Random isotopes in a harmonic honeycomb lattice: the zero-point energy

Atoms of mass 1 (A) and 3 (B) on an infinite honeycomb lattice with alternating A and B atoms move in two dimensions. A spring along the unit vector d costs ½K(d·(x_i − x_j))², with K = 3 to first neighbours (3/2 springs per atom) and K = 1 to second neighbours (3 springs per atom). Independently, with probability 1/5, each B atom has its mass multiplied by 1/4.
Bound the quantum ground-state energy per atom, e, with ħ = 1.

Bounds and ranges, including those in percent, are rounded outwards (lower ends down, upper ends up). Gaps and other percentages come from the printed bounds.

Let ξ = 1 or 4 be the factor on a B atom's inverse mass, so that ξ_k = ⟨ξᵏ⟩ = 1.6, 4, 13.6, 52. With D the force-constant matrix in mass-weighted coordinates, e = ½ tr √D per atom. This is 2.04762 to 2.04799 if every ξ = 1, and 2.78713 to 2.78747 if every ξ = 4. It is jointly concave in the ξ's and, as a trace norm, jointly convex in their square roots. By Jensen's inequality, the uniform crystal with ξ = 1.6 gives e ≤ 2.2408, and that with ξ = 1.44 = ⟨√ξ⟩² gives e ≥ 2.1929. With Φ the force constants, D has the spectrum of D′ = √Φ M⁻¹ √Φ, which is linear in the ξ's. Raising one ξ lowers D′^(−1/2), and with it the slope of e in any other, so e is also concave in the probability. Two pure domains thus give e ≥ 4/5 × 2.04762 + 1/5 × 2.78713 ≥ 2.1955.

At most μ₀ = 2 modes per atom can have ω > 0. The moments μ_k = tr Dᵏ per atom are sums over closed walks on the atoms. Staying has the matrix weight Σ K ddᵀ/m, and stepping along a spring −K ddᵀ/m. Using one B atom j times brings a factor ξ_j:
μ₁ = 15/2 + (5/2)ξ₁ = 23/2
μ₂ = 237/4 + 9ξ₁ + (25/4)ξ₂ + (1/3)ξ₁² = 29851/300
μ₃ = 3921/8 + (729/8)ξ₁ + (135/4)ξ₂ − (27/8)ξ₁² + (125/8)ξ₃ + (5/2)ξ₁ξ₂ + (1/36)ξ₁³ = 8918089/9000
μ₄ = 67437/16 + (3429/4)ξ₁ + (1377/4)ξ₂ − (27/4)ξ₁² + (225/2)ξ₃ − (33/2)ξ₁ξ₂ − ¾ξ₁³ + (625/16)ξ₄ + (25/3)ξ₁ξ₃ + (227/54)ξ₂² + (23/54)ξ₁²ξ₂ + (1/108)ξ₁⁴ ≈ 10651.73

Now 2e sums ω over the modes, and μ_k sums ω²ᵏ. By Hölder's inequality, e ≤ ½√(μ₀μ₁) ≤ 2.3980 and e ≥ ½√(μ₁³/μ₂) ≥ 1.9547. Polynomials that are nonnegative for ω ≥ 0 and have no odd power beyond ω, summed over the modes, do better:
(ω − 1.5)²(ω − 3)²(ω² + 9ω + 24.75) = ω⁶ − 27ω⁴ + 379.6875ω² − 820.125ω + 501.1875 ≥ 0, so 1640.25e ≤ 501.1875μ₀ + 379.6875μ₁ − 27μ₂ + μ₃, or e ≤ 2.2394.
ω(ω − 3)⁴(ω³ + 12ω² + 52.2ω + 86.4) = ω⁸ − 37.8ω⁶ + 567ω⁴ − 5103ω² + 6998.4ω ≥ 0, so 13996.8e ≥ 5103μ₁ − 567μ₂ + 37.8μ₃ − μ₄, or e ≥ 2.0769.

Such polynomials with n double roots need the moments up to μ_2n, and the best roots are Gauss nodes. The moments are exact, from an expansion in the fluctuations of ξ with the listed number of terms.
n | μ_2n/μ_(2n−1) | terms | e ≥ | e ≤ | gap/upper bound | seconds from n − 1 to n
2 | 10.7 | 1785 | 2.100 | 2.235 | 6.0% | 0.005
3 | 11.8 | 12852 | 2.160 | 2.209 | 2.2% | 0.02
4 | 12.5 | 85800 | 2.1781 | 2.2026 | 1.1% | 0.2
5 | 12.9 | 549267 | 2.1859 | 2.2000 | 0.64% | 1
6 | 13.2 | 3406683 | 2.1901 | 2.1988 | 0.40% | 9
The moments haven't caught up with the lower bound from uniform crystals, and 2.1955 ≤ e ≤ 2.1988.

The random mixture lies at most 0.15% above two pure domains. At other probabilities, with n = 5 or the domains for the lower bound:
probability | μ₁ | μ₂ | e ≥ | e ≤ | excess over domains
0.1 | 10.75 | 52283/600 | 2.1215 (domains) | 2.1255 | at most 0.19%
0.25 | 11.875 | 2537/24 | 2.2324 (domains) | 2.2371 | at most 0.21%
0.5 | 13.75 | 3287/24 | 2.4173 (domains) | 2.4221 | at most 0.20%
0.75 | 15.625 | 2023/12 | 2.6022 (domains) | 2.6062 | at most 0.16%
0.9 | 16.75 | 187.74 | 2.7131 (domains) | 2.7163 | at most 0.12%